Ising model on the centred square lattice, with J₁, J₂ and J₃

The infinite centred square lattice consists of the integer points (x, y), of type A where x + y is even and B where it is odd, with metric R² = x² + y². Each site has a spin σ = ±1, and H = Σ J σᵢσⱼ, counting each pair once, with couplings labelled by symmetry class.

class | R² | example | pairs per site
1 | 1 | (0,0) to (1,0), A–B | 2
2 | 2 | (0,0) to (1,1), A–A | 1
3 | 4 | (0,0) to (2,0), A–A | 1

Bound the ground-state energy per site, E₀, for (J₁, J₂, J₃) = (8, 6, 9), (4, 3, 2) and (−6, −1, 1).

With spatial averages C = ⟨σᵢσⱼ⟩, the energy per site is E = 2J₁C₁ + J₂C₂ + J₃C₃. An inequality that holds in every state of a small cluster can be averaged over all the cluster's symmetry images. That makes it a linear constraint on these moments in any configuration, periodic or not. Below, a, b, c, … are the values on a cluster's sites, in order, and brackets give the classes of their pairs. Each step adds a constraint that the last optimum violates, and minimizes E again. The steps were picked from a wider search, with the final certificate known.

For (8, 6, 9), E = 16C₁ + 6C₂ + 9C₃. Term by term, E ≥ −31 at the moments (C₁, C₂, C₃) = (−1, −1, −1).
On the straight row a (0,0), b (1,0), c (2,0) [ab, bc in class 1; ac in 3], ⟨(a+b+c)²⟩ = 3 + 4C₁ + 2C₃ ≥ 1, as the sum is odd, so L₁ = 1 + 2C₁ + C₃ ≥ 0. It was −2 at the last optimum; now linear programming gives E ≥ −15 at (0, −1, −1).
On the right triangle a (0,0), b (2,0), c (1,1) [ac, bc in 2; ab in 3], (a+b+c)² ≥ 1 gives L₂ = 1 + 2C₂ + C₃ ≥ 0. It was −2; now E ≥ −13 at (−1, −1, 1).
On (0,0), (1,0), (1,1) [ab, bc in 1; ac in 2], (a+b+c)² ≥ 1 gives L₃ = 1 + 2C₁ + C₂ ≥ 0. It was −2; now E ≥ −31/3 at (−1/3, −1/3, −1/3).
On the centred square a (1,−1), b (0,0), c (1,0), d (2,0), e (1,1) [ac, bc, cd, ce in 1; ab, ad, be, de in 2; ae, bd in 3], ⟨(a+b+c+d+e)²⟩ = 5 + 8C₁ + 8C₂ + 4C₃ ≥ 1, so L₄ = 1 + 2C₁ + 2C₂ + C₃ ≥ 0. It was −2/3; now E ≥ −9 at (0, 0, −1).
The certificate is E + 9 = 5L₁ + 3L₄ + (1 + C₃), in which no term is negative. From above, a search of periodic cells suggests σ = −1 only where x − y ≡ 0 mod 4 (4-site cell). Per cell 4 of 8, 2 of 4 and 4 of 4 pairs are antiparallel, which matches the optimum, so E₀ = −9.
Relative to the ordering energy (a uniformly random configuration’s energy minus this one’s), 9, the gap went 244%, 67%, 44%, 15%, 0, and dropping one constraint reopens it to 111% (L₁) or 15% (L₄). For general couplings the multipliers are (2J₁ − J₂)/2 on L₁, J₂/2 on L₄ and J₃ − J₁ on (1 + C₃). Varying J₂ alone, the proof holds for 0 ≤ J₂ ≤ 16.

For (4, 3, 2), E = 8C₁ + 3C₂ + 2C₃. With L₁ to L₄, E ≥ −4 at (−1/2, 0, 0).
The certificate is E + 4 = (3/2)L₁ + 2L₃ + (1/2)L₄. Take σ = +1 only at (0,0), (1,1), (1,3), with periods (2,2), (2,−2) (8-site 2×2 cell). Per cell 12 of 16, 4 of 8 and 4 of 8 pairs are antiparallel, which matches the optimum, so E₀ = −4.
Relative to the ordering energy, 4, dropping one constraint reopens the gap to 75% (L₁), 50% (L₃) or 8.3% (L₄). As C₃ = (1/2)L₁ − L₃ + (1/2)L₄, any configuration within ε of E₀ has −(1/2)ε ≤ C₃ ≤ ε.

For (−6, −1, 1), E = −12C₁ − C₂ + C₃. With L₁ to L₄, E ≥ −14 at (1, 1, −1).
On the sites of L₂, (a+b−c)² ≥ 1 gives L₅ = 1 − 2C₂ + C₃ ≥ 0. It was −2; now E ≥ −13 at (1, 0, −1).
On the sites of L₃, (a−b+c)² ≥ 1 gives L₆ = 1 − 2C₁ + C₂ ≥ 0. It was −1; now E ≥ −12 at (1, 1, 1).
The certificate is E + 12 = L₅ + L₆ + 10(1 − C₁). Take σ = +1 everywhere. Per cell 0 of 4, 0 of 2 and 0 of 2 pairs are antiparallel, which matches the optimum, so E₀ = −12.
Relative to the ordering energy, 12, the gap went 17%, 8.3%, 0, and dropping one constraint reopens it to 17% (L₅) or 8.3% (L₆). For general couplings the multipliers are J₃ on L₅, J₂ + 2J₃ on L₆ and −2J₁ − 2J₂ − 4J₃ on (1 − C₁). Varying J₃ alone, the proof holds for 1/2 ≤ J₃ ≤ 7/2.

The searches whose results were kept took 0.5 s.